Bounds on Li₂H₂⁶⁺ (line with spacings R, 2R and R, R = 1.25 bohr) carried over from other molecules

Two electrons move in the continuum around fixed nuclei: H(1), Li(1), Li(2) and H(2) lie on a line in that order, with spacings R, 2R and R, where R = 1.25. In atomic units Ĥ = h₁ + h₂ + 1/r₁₂, with h = −∇²/2 − 1/r_H(1) − 3/r_Li(1) − 3/r_Li(2) − 1/r_H(2). Energies omit the nuclear repulsion, 2·3/1.25 + 9/2.5 + 2·3/3.75 + 1/5 = 10.2. The point group is D∞h, of whose rotations about the z axis only multiples of 45° are used to sort the states. How well do certified results for other charges and sizes bound the energy E of its lowest singlet and triplet, with no new integral?

Bounds are rounded outwards (lower ones down, upper ones up), with L/κ and its weighted sum rounded down. Percentages come from the printed numbers.

Let another molecule have the certified lower bound L, and fit on some of these centres when enlarged κ times. Scaling gives κT − ΣZ/r + 1/r₁₂ ≥ L/κ with its charges Z, where T is the kinetic energy. Averaging over equivalent placings shares those charges out. From a library of solved molecules of comparable charge and size, a linear program picks some, with weights w that use no more repulsion than Ĥ has (Σw ≤ 1), and leave a share t = 1 − Σwκ ≥ 0 of T. If charges totalling z are still missing, they and tT are bounded like a hydrogenic atom, which costs z²/t for singlets and 5z²/(8t) for triplets. Then E is at least Σ wL/κ less that cost. Each row names a molecule, its charges and the centres that it is put on, and κ is the first two centres' distance here over that in the molecule (rounded up if irrational).

singlets of diatomics | L | κ | Z at H(1) | Z at Li(1) | L/κ | w
Li₂⁴⁺ (3, 3) on H(1), Li(1) | −11.539 | 1.25/2 = 0.625 | 1.5 | 1.5 | −18.463 | 0.5
B₂⁸⁺ (5, 5) on H(1), Li(2) | −29.508 | 3.75/2 = 1.875 | 2.5 | 2.5 | −15.738 | 0.1
B₂⁸⁺ (5, 5) on Li(1), Li(2) | −29.508 | 2.5/2 = 1.25 | 0 | 5 | −23.607 | 0.4
weighted sum |  | 1 | 1 | 3 | −20.2481 | 1

No charge is missing, so E ≥ −20.2481.

singlets of up to three centres | L | κ | Z at H(1) | Z at Li(1) | L/κ | w
Li₂He⁶⁺ (3, 2, 3) on H(1), Li(1), Li(2) | −13.951 | 1.25/1 = 1.25 | 1.5 | 2.5 | −11.161 | 1/3
Be₂⁶⁺ (4, 4) on Li(1), Li(2) | −18.805 | 2.5/2.5 = 1 | 0 | 4 | −18.805 | 5/12
C₂¹⁰⁺ (6, 6) on H(1), Li(1) | −44.857 | 1.25/1.25 = 1 | 3 | 3 | −44.857 | 1/6
weighted sum |  | 1 | 1 | 3 | −19.0320 | 11/12

No charge is missing, so E ≥ −19.0320.

singlets of up to four centres | L | κ | Z at H(1) | Z at Li(1) | L/κ | w
Li₃He⁹⁺ (3, 3, 3, 2) on H(1), Li(1), Li(2), H(2) | −18.721 | 1.25/1 = 1.25 | 2.5 | 3 | −14.977 | 0.4
Li₂⁴⁺ (3, 3) on Li(1), Li(2) | −10.670 | 2.5/3 = 5/6 | 0 | 3 | −12.804 | 0.6
weighted sum |  | 1 | 1 | 3 | −13.6732 | 1

No charge is missing, so E ≥ −13.6732. From above, the library's best singlet trial function for this shape, that of He₂H₂⁴⁺ (1, 2, 2, 1) on H(1), Li(1), Li(2), H(2), with κ = 5/6, has T ≤ 3.972, 1/r₁₂ ≤ 0.322 and Σ1/r ≥ 0.937 at H(1)/H(2) and 2.306 at Li(1)/Li(2), so E ≤ 3.972/(5/6)² + (0.322 − 2·0.937 − 6·2.306)/(5/6) ≤ −12.745.

triplets of diatomics | L | κ | Z at H(1) | Z at Li(1) | L/κ | w
Li₂⁴⁺ (3, 3) on H(1), Li(1) | −11.508 | 1.25/2 = 0.625 | 1.5 | 1.5 | −18.413 | 0.5
B₂⁸⁺ (5, 5) on H(1), Li(2) | −29.508 | 3.75/2 = 1.875 | 2.5 | 2.5 | −15.738 | 0.1
B₂⁸⁺ (5, 5) on Li(1), Li(2) | −29.508 | 2.5/2 = 1.25 | 0 | 5 | −23.607 | 0.4
weighted sum |  | 1 | 1 | 3 | −20.2231 | 1

No charge is missing, so E ≥ −20.2231.

triplets of up to three centres | L | κ | Z at H(1) | Z at Li(1) | L/κ | w
Li₂He⁶⁺ (3, 2, 3) on H(1), Li(1), Li(2) | −13.885 | 1.25/1 = 1.25 | 1.5 | 2.5 | −11.108 | 0.3
BeLi⁵⁺ (4, 3) on H(1), Li(1) | −15.518 | 1.25/2 = 0.625 | 2 | 1.5 | −24.829 | 0.2
Be₂⁶⁺ (4, 4) on Li(1), Li(2) | −18.805 | 2.5/2.5 = 1 | 0 | 4 | −18.805 | 0.45
C₂¹⁰⁺ (6, 6) on H(1), Li(1) | −44.837 | 1.25/1.25 = 1 | 3 | 3 | −44.837 | 0.05
weighted sum |  | 1 | 1 | 3 | −19.0023 | 1

No charge is missing, so E ≥ −19.0023.

triplets of up to four centres | L | κ | Z at H(1) | Z at Li(1) | L/κ | w
Li₃He⁹⁺ (3, 3, 3, 2) on H(1), Li(1), Li(2), H(2) | −18.692 | 1.25/1 = 1.25 | 2.5 | 3 | −14.954 | 0.4
Li₂⁴⁺ (3, 3) on Li(1), Li(2) | −10.670 | 2.5/3 = 5/6 | 0 | 3 | −12.804 | 0.6
weighted sum |  | 1 | 1 | 3 | −13.6640 | 1

No charge is missing, so E ≥ −13.6640. From above, the library's best triplet trial function for this shape, that of He₂H₂⁴⁺ (1, 2, 2, 1) on H(1), Li(1), Li(2), H(2), with κ = 5/6, has T ≤ 4.003, 1/r₁₂ ≤ 0.318 and Σ1/r ≥ 0.939 at H(1)/H(2) and 2.311 at Li(1)/Li(2), so E ≤ 4.003/(5/6)² + (0.318 − 2·0.939 − 6·2.311)/(5/6) ≤ −12.746.

Solving this system directly shows the losses. In brackets is each bound's distance from the direct upper bound, relative to the ionization energy (the ion's ground energy, from a separate trial function, less this level's upper bound: −6.791 + 13.142 = 6.351 for ¹Σg⁺, −6.791 + 13.140 = 6.349 for ³Σu⁺):

spin | direct enclosure | direct, without electron repulsion | carried lower bounds | carried upper bound
singlet | [−13.1420529, −13.1420104] | −13.592 (7.1%) | −20.2481 (112%), −19.0320 (93%), −13.6732 (8.4%) | −12.745 (6.3%)
triplet | [−13.1404629, −13.1404515] | −13.549 (6.4%) | −20.2231 (112%), −19.0023 (92%), −13.6640 (8.2%) | −12.746 (6.2%)